Extinction rate of two strains with mutation

Each site of an infinite chain is empty (0) or holds a particle (of strain A or B). Strings of adjacent sites change as follows:
A → 0 at rate 1
B → 0 at rate 0.5
A → B at rate 1
B → A at rate 1
A0 → AA and 0A → AA at rate 0.5 each
B0 → BB and 0B → BB at rate 0.25 each
AB → AA and BA → AA at rate 0.5 each
Bound the gap α above the empty state: the supremum of the rates at which the mean particle number decays exponentially from every finite start.

Bounds are rounded outwards (lower ones down, upper ones up). The percentage width comes from the printed bounds.

Let [w] count the occurrences of a pattern w, with * for any site, and let a prime denote the expected rate of change. Empty sites can be eliminated, as in [A0] = [A] − [AA] − [AB]. Then
[A]′ = −[A] + [B] − [AA]
[B]′ = [A] − [B] − 0.75[AB] − 0.75[BA] − 0.5[BB]
[AA]′ = [A] − 5[AA] + [AB] + [BA] + [A*A] − [AAA]
[AB]′ = [AA] − 4[AB] + [BB] + 0.75[A*B] − 0.75[AAB] − 0.5[ABA] − 0.25[ABB]
[BA]′ = [AA] − 4[BA] + [BB] − 0.5[ABA] + 0.75[B*A] − 0.75[BAA] − 0.25[BBA]
[BB]′ = 0.5[B] + 0.75[AB] + 0.75[BA] − 3.5[BB] − 0.5[ABB] + 0.5[B*B] − 0.5[BAB] − 0.5[BBA] − 0.5[BBB]

Lower bounds. These equations need not close. It is enough to find a combination F, at least a multiple of the particle number, with F′ ≤ −γF in every finite configuration; then α ≥ γ.
- F = [A] + [B] has F′ = −[AA] − 0.75[AB] − 0.75[BA] − 0.5[BB]. On the configurations A, B, AA, AB, BA, BB, −F′/F is 0, 0, 0.50, 0.38, 0.38, 0.25. In general −F′ = [AA] + 0.75[AB] + 0.75[BA] + 0.5[BB] ≥ 0, which does not show decay.
- F = 91[A] + 100[B] − 35[AA] − 37[AB] − 37[BA] − 39[BB] = 56[A] + 61[B] + 35[0A] + 37[0B] + 2[B0] has F′ = −26[A] − 28.5[B] + 10[AA] + 8.75[AB] + 8.75[BA] + 12.5[BB] − 35[A*A] − 27.75[A*B] + 35[AAA] + 27.75[AAB] + 37[ABA] + 28.75[ABB] − 27.75[B*A] − 19.5[B*B] + 27.75[BAA] + 19.5[BAB] + 28.75[BBA] + 19.5[BBB]. On the configurations A, B, AA, AB, BA, BB, −F′/F is 0.29, 0.29, 0.29, 0.30, 0.30, 0.28. In general −F′ − 0.26F = 1.44[A] + 0.14[B] + 0.13[0A] + 2.36[0B] + 0.77[A0] + 3[AB] + [0BA] + 35[A0A] + 27.75[A0B] + [AB0] + 27.75[B0A] + 19.5[B0B] ≥ 0, so α ≥ 0.26.

Upper bounds. Ending the process once its particles span more than 2 sites only speeds the decay. The shapes A, B, AA, AB, BA, BB then have the generator G = [[−3,1,1,0,0,0], [1,−2,0,0,0,0.5], [2,0,−5,1,1,0], [0.5,1,1.5,−4.75,0,1], [0.5,1,1.5,0,−4.75,1], [0,1,0,1,1,−3.5]]. The vector f = (6, 8, 6, 7, 7, 8) has −Gf = (4, 6, 4, 5.25, 5.25, 6) ≤ 0.750f, so α ≤ 0.750. Widths 1, 2, 3, 5, 7 with f optimized give 1.39, 0.723, 0.498, 0.357, 0.321 (the last in 2 s).

An F with F′ ≥ −γF likewise gives α ≤ γ. Linear programs over the patterns up to each length, verified in integers, give:
length | α ≥ | α ≤ | seconds
1 | none | 0.814 | 0.2
2 | 0.284 | 0.448 | 0.2
3 | 0.302 | 0.366 | 0.3
4 | 0.305 | 0.335 | 0.8
5 | 0.306 | 0.321 | 8

So 0.306 ≤ α ≤ 0.321, a width of 4.7% of the upper bound. Of the lengths tried, 2 is the first to prove exponential extinction.